24 free fermions in a polyomino of 15 squares

· · · A · ·
· B C D · ·
· E F G H ·
I J K L M N
· · O · · ·

A to O are unit squares. Spinless fermions fill the lowest 24 levels λₙ of the continuum −∇² in their union, which has hard walls. Bound each level and the total energy. Which level is sin πx sin πy?

Bounds are rounded outwards (lower ones down, upper ones up). Gaps and percentages come from the printed bounds.

With area 15, the Li–Yau bound on the sum is 2π×24²/15 ≥ 241.2. Cutting the region into rectangles, and freeing each side that isn't entirely wall, lowers every level. A rectangle's levels are π² times the sum of (half-waves/length)² along x and y:

piece | size | hard on | levels/π²
AD | 1×2 | right, top | (1/2)² + (1/4)² = 5/16; (1/2)² + (3/4)² = 13/16; (1/2)² + (5/4)² = 29/16; too high: (3/2)² + (1/4)² = 37/16
BCEFJK | 2×3 | top | 0 + (1/6)² = 1/36; 0 + (1/2)² = 1/4; (1/2)² + (1/6)² = 5/18; (1/2)² + (1/2)² = 1/2; 0 + (5/6)² = 25/36; (1/2)² + (5/6)² = 17/18; 1 + (1/6)² = 37/36; 1 + (1/2)² = 5/4; 0 + (7/6)² = 49/36; (1/2)² + (7/6)² = 29/18; 1 + (5/6)² = 61/36; too high: 0 + (3/2)² = 9/4
GHLM | 2×2 | bottom | 0 + (1/4)² = 1/16; (1/2)² + (1/4)² = 5/16; 0 + (3/4)² = 9/16; (1/2)² + (3/4)² = 13/16; 1 + (1/4)² = 17/16; 0 + (5/4)² = 25/16; 1 + (3/4)² = 25/16; (1/2)² + (5/4)² = 29/16; too high: (3/2)² + (1/4)² = 37/16
I | 1×1 | left, bottom, top | (1/2)² + 1 = 5/4; too high: (3/2)² + 1 = 13/4
N | 1×1 | right, bottom, top | (1/2)² + 1 = 5/4; too high: (3/2)² + 1 = 13/4
O | 1×1 | left, right, bottom | 1 + (1/2)² = 5/4; too high: 1 + (3/2)² = 13/4

Hard partitions raise every level:

piece | size | levels/π²
A, H, I, O | 1×1 | 1 + 1 = 2; too high: 1 + 2² = 5
BCDEFGJKL | 3×3 | (1/3)² + (1/3)² = 2/9; (1/3)² + (2/3)² = 5/9; (2/3)² + (1/3)² = 5/9; (2/3)² + (2/3)² = 8/9; (1/3)² + 1 = 10/9; 1 + (1/3)² = 10/9; (2/3)² + 1 = 13/9; 1 + (2/3)² = 13/9; (1/3)² + (4/3)² = 17/9; (4/3)² + (1/3)² = 17/9; 1 + 1 = 2; (2/3)² + (4/3)² = 20/9; (4/3)² + (2/3)² = 20/9; 1 + (4/3)² = 25/9; (4/3)² + 1 = 25/9; (1/3)² + (5/3)² = 26/9; (5/3)² + (1/3)² = 26/9; (2/3)² + (5/3)² = 29/9; (5/3)² + (2/3)² = 29/9; too high: (4/3)² + (4/3)² = 32/9
MN | 2×1 | (1/2)² + 1 = 5/4; 1 + 1 = 2; too high: (3/2)² + 1 = 13/4

Crouzeix–Raviart levels μₙ on triangles of diameter at most h give 1/λₙ ≤ 1/μₙ + (0.1893h)² (Liu). This proves λ₂₈ ≥ 30.6, which lets the Lehmann–Goerisch method turn 27 piecewise polynomial Ritz functions into lower bounds. Level by level, there are four lower bounds and two upper ones:

n | ≥ cut | ≥ enclosing 6×5 box | ≥ Liu | ≥ Lehmann | ≤ Ritz | ≤ partitioned
1 | 0.27 | 0.66 | 1.82 | 1.83552 | 1.83553 | 2.20
2 | 0.61 | 1.49 | 3.96 | 3.97687 | 3.97689 | 5.49
3 | 2.46 | 1.85 | 4.82 | 4.85437 | 4.85439 | 5.49
4 | 2.74 | 2.67 | 6.39 | 6.42720 | 6.42722 | 8.78
5 | 3.08 | 2.86 | 7.90 | 7.95874 | 7.95877 | 10.97
6 | 3.08 | 3.82 | 9.10 | 9.18987 | 9.18990 | 10.97
7 | 4.93 | 4.04 | 10.02 | 10.09517 | 10.09519 | 12.34
8 | 5.55 | 4.64 | 11.21 | 11.30821 | 11.30825 | 14.26
9 | 6.85 | 4.78 | 11.46 | 11.54221 | 11.54224 | 14.26
10 | 8.01 | 5.96 | 12.88 | 12.97244 | 12.97246 | 18.65
11 | 8.01 | 6.02 | 13.78 | 13.87756 | 13.87759 | 18.65
12 | 9.32 | 6.59 | 14.52 | 14.62897 | 14.62900 | 19.74
13 | 10.14 | 7.24 | 15.80 | 15.92213 | 15.92216 | 19.74
14 | 10.48 | 7.41 | 16.05 | 16.14855 | 16.14857 | 19.74
15 | 12.33 | 7.93 | 17.43 | 17.57973 | 17.57977 | 19.74
16 | 12.33 | 8.43 | 18.62 | 18.78791 | 18.78795 | 19.74
17 | 12.33 | 8.78 | 19.60 | 19.73920 | 19.73921 | 19.74
18 | 12.33 | 10.14 | 20.13 | 20.34064 | 20.34073 | 21.94
19 | 13.43 | 10.26 | 20.83 | 21.02374 | 21.02379 | 21.94
20 | 15.42 | 10.40 | 22.87 | 23.14401 | 23.14416 | 27.42
21 | 15.42 | 10.70 | 24.07 | 24.32896 | 24.32921 | 27.42
22 | 15.90 | 10.96 | 24.40 | 24.63856 | 24.63889 | 28.52
23 | 16.72 | 11.44 | 25.06 | 25.37443 | 25.37466 | 28.52
24 | 17.88 | 12.33 | 26.52 | 26.84089 | 26.84141 | 31.81

Below, bracketing sums the cut and partitioned columns, and the finer Liu row and the last row sum theirs. The other rows are separate runs. Rows with a polynomial degree use Lehmann–Goerisch and Ritz, on meshes that are plain or graded towards the re-entrant corners. Liu's totals are compared with the last upper bound.

method | size | total ≥ | total ≤ | gap/upper | time
bracketing | 6 and 6 pieces | 219 | 429 | 49% | –
Liu, h = 0.35 | 676 edges | 321.7 | – | 11% | 0.1 s
Liu, h = 0.088 | 11344 edges | 359.2 | – | 0.92% | 2.3 s
degree 2 | 197 functions | no bound, as Ritz value 27 is 31.60 | 377.0 | – | 20 ms
degree 3 | 475 functions | 358.6 | 363.5 | 1.3% | 60 ms
degree 3, graded | 1087 functions | 361.2 | 363.0 | 0.50% | 0.1 s
degree 5, graded | 4871 functions | 362.5358 | 362.5380 | 0.00061% | 0.7 s

The function sin πx sin πy vanishes on every grid line, so 2π² = 19.739… is an exact level. Only the enclosure of λ₁₇ contains it, so it is that level, and simple. It has 15 nodal domains, where Courant's theorem allows 17.